Weighted clusters for the spin-1/2 Heisenberg model on the doubly decorated CdSO₄ net, J = (1, 1, 1, 1)

Spins 1/2 sit on the infinite CdSO₄ net with two extra sites in a row on every bond. Its 3D cell has ten sites (A1, A2, B1 to B4, C1 to C4), and B2(1,0,0) is B2 shifted by (1,0,0) cells. Each cell's twelve bonds form four symmetry classes:
class 1, J₁ = 1: A1–B1, A1–B2, A2–B3, A2–B4 (making three-site paths)
class 2, J₂ = 1: B1–B2(1,0,0), B3–B4(0,1,0) (making dimers)
class 3, J₃ = 1: A1–C1, A1–C2, A2–C3, A2–C4 (making three-site paths)
class 4, J₄ = 1: C1–C4(0,0,1), C2–C3 (making dimers)
H = Σ J Sᵢ·Sⱼ counts each bond once, with ħ = 1. Bound the ground-state energy per site, e.

Bounds are rounded outwards (lower ones down, upper ones up). Gaps and percentages come from the printed numbers.

Let c₁, c₂, c₃, c₄ be the means of ⟨S·S⟩ over each class. Then e = 0.4 c₁ + 0.2 c₂ + 0.4 c₃ + 0.2 c₄. Adding angular momenta shows c₁ + c₂ ≥ −1 on a two-arm star (B1, A1, B2(1,0,0)), c₃ + c₄ ≥ −1 on a two-arm star (C1, A1, C4(0,0,1)) and 2c₁ + 2c₃ ≥ −3/2 on a four-arm star (A1, B1, B2, C1, C2). Multiplying by 0.2, 0.2 and 0.1 and summing gives e ≥ −0.5500.

Any state bounds e from above. These repeat a unit along the given cell vectors, perhaps with commuting or disjoint gates on top, so that interval arithmetic can evaluate them on the infinite lattice.
optimized unit | repeated by | e ≤
20 unentangled spins | (1,1,0) (1,−1,0) (0,0,1) | −0.3 + 10⁻⁶
20 spins with 24 commuting gates exp(−iθSᶻSᶻ), one a bond, in local axes | (1,1,0) (1,−1,0) (0,0,1) | −0.4454
one 12-site and one 8-site cluster | (1,1,0) (1,−1,0) (0,0,1) | −0.4318
one 12-site and one 8-site cluster joined by four 4-site and one 2-site gate | (1,1,0) (1,−1,0) (0,0,1) | −0.4658

For Anderson's cluster bound, spread one cell's total couplings, 4 for c₁, 2 for c₂, 4 for c₃ and 2 for c₄, over the matching terms in a cluster, to make an operator W. Averaged over its symmetry copies, ⟨W⟩ = 10e in the ground state, so e ≥ λ/10 for its lowest eigenvalue λ. The weights can be tuned, and other terms added with weights that cancel over equivalent places, since neither changes that average. These are five of 38 clusters tried with tuned weights, each the best trade-off of bound and simplicity in its size range, except III, picked as a weaker contrast:
I, A1 with its four neighbours and four further sites: A1, B1, B2, C1, C2, B1(−1,0,0), B2(1,0,0), C3, C4(0,0,1)
II, a class-3 bond with its four neighbours and five further sites: A1, C1, B1, B2, C2, C4(0,0,1), B1(−1,0,0), B2(1,0,0), A2(0,0,1), C3, A1(−1,0,0)
III, a class-4 bond with its two neighbours and eight further sites: C1, C4(0,0,1), A1, A2(0,0,1), B1, B2, B3(0,0,1), B4(0,0,1), B1(−1,0,0), B2(1,0,0), B3(0,−1,1), B4(0,1,1)
IV, A1 with its four neighbours and eight further sites: A1, B1, B2, C1, C2, B1(−1,0,0), B2(1,0,0), C3, C4(0,0,1), A1(1,0,0), A1(−1,0,0), A2, A2(0,0,1)
V, A1 with its four neighbours and ten further sites: A1, B1, B2, C1, C2, B1(−1,0,0), B2(1,0,0), C3, C4(0,0,1), A1(1,0,0), A1(−1,0,0), A2, A2(0,0,1), B1(1,0,0), B2(−1,0,0)

The table has certified lower bounds on e, with the number of free weights in brackets. The gap is from a row's best bound to the best trial state's energy, relative to that energy's magnitude, 0.4658.
cluster | sites | bonds by class | equal weights | tuned weights | added pair terms | added four-site terms | gap | seconds
I | 9 | 2+2+2+2 | −0.4973 | none free | none free | none free | 6.8% | <0.1
II | 11 | 3+2+3+2 | −0.5410 | −0.4929 (6) | −0.4908 (28) | not run | 5.4% | 0.7
III | 12 | 4+4+2+1 | −0.5203 | none free | none free | none free | 12% | 0.1
IV | 13 | 4+2+4+2 | −0.5250 | −0.4866 (2) | −0.4865 (4) | none free | 4.4% | 1
V | 15 | 6+2+4+2 | −0.5558 | −0.4866 (3) | −0.4865 (8) | not run | 4.4% | 14
On IV, tuned weights close 65% of the gap from −0.5250, added pair terms 0.17% and added four-site terms none. The 11 sites of II beat the 12 of III by 0.0295.

Number the sites of IV from 1 to 13. Each row's terms share its weight evenly.
for | terms | equal weight | mean in a ground state of that W | tuned weight
c₁ | 1–2, 1–3 | 2 | −0.341 | 3.4
c₁ | 6–11, 7–10 | 2 | −0.584 | 0.6
c₂ | 2–7, 3–6 | 2 | −0.388 | 2
c₃ | 1–4, 1–5 | 2 | −0.341 | 3.4
c₃ | 8–12, 9–13 | 2 | −0.584 | 0.6
c₄ | 4–9, 5–8 | 2 | −0.388 | 2
Equal weights let c₃ be −0.584 on 8–12 but −0.341 on the equivalent 1–4. Tuning gives these two terms the weights 0.30 and 1.7, and both means become −0.332 in a mixture of the tuned W's lowest states. For total Sᶻ = 1/2, 3/2, 5/2, 7/2, 9/2, W's lowest levels are −4.8660, −4.8660, −4.5035, −3.5862, −2.5331, and no other sector goes below the least of them. With these rounded weights, interval Cholesky factorization proves W ≥ −4.8661, so e ≥ −0.4867. The table's −0.4866 comes from a separate certificate, with the weights tuned to seven decimals.

The best lower bound is the table's entry for IV with added pair terms, whose certificate isn't printed. So −0.4865 ≤ e ≤ −0.4658, which is 0.1658 to 0.1865 below the unentangled state's −0.3. Quantum Monte Carlo on 1440 sites at temperature 1/40 gives an uncertified −0.4725 ± 0.0001, 68% of the way from the lower bound to the upper.
uncertified mean | optimum of cluster IV | best trial state | difference × coefficient in e
c₁ | −0.3320 | −0.3105 | 0.0086
c₂ | −0.5522 | −0.5504 | 0.0004
c₃ | −0.3320 | −0.3095 | 0.0090
c₄ | −0.5522 | −0.5389 | 0.0027
The last column adds up to 0.0207, which is cluster IV's gap.

Retuning cluster IV, without added terms, at other values of J₂ gives these bounds, beside its uncertified means:
J₂ | e ≥ | c₁ | c₂ | c₃ | c₄
0.25 | −0.4164 | −0.42 | −0.37 | −0.27 | −0.61
0.5 | −0.4367 | −0.40 | −0.44 | −0.29 | −0.59
0.75 | −0.4603 | −0.37 | −0.50 | −0.31 | −0.57
1.25 | −0.5153 | −0.30 | −0.59 | −0.35 | −0.53
1.5 | −0.5457 | −0.26 | −0.62 | −0.37 | −0.52
2 | −0.6106 | −0.21 | −0.67 | −0.40 | −0.49
Used as a trial state at another J₂, the original ground state has energy e + (0.2 c₂)(J₂ − 1), which can't be below that row's bound. Since e ≤ −0.4658, J₂ = 2 gives c₂ ≥ (−0.6106 + 0.4658)/0.2 ≥ −0.724 and J₂ = 0.25 gives c₂ ≤ (−0.4164 + 0.4658)/(−0.15) ≤ −0.329.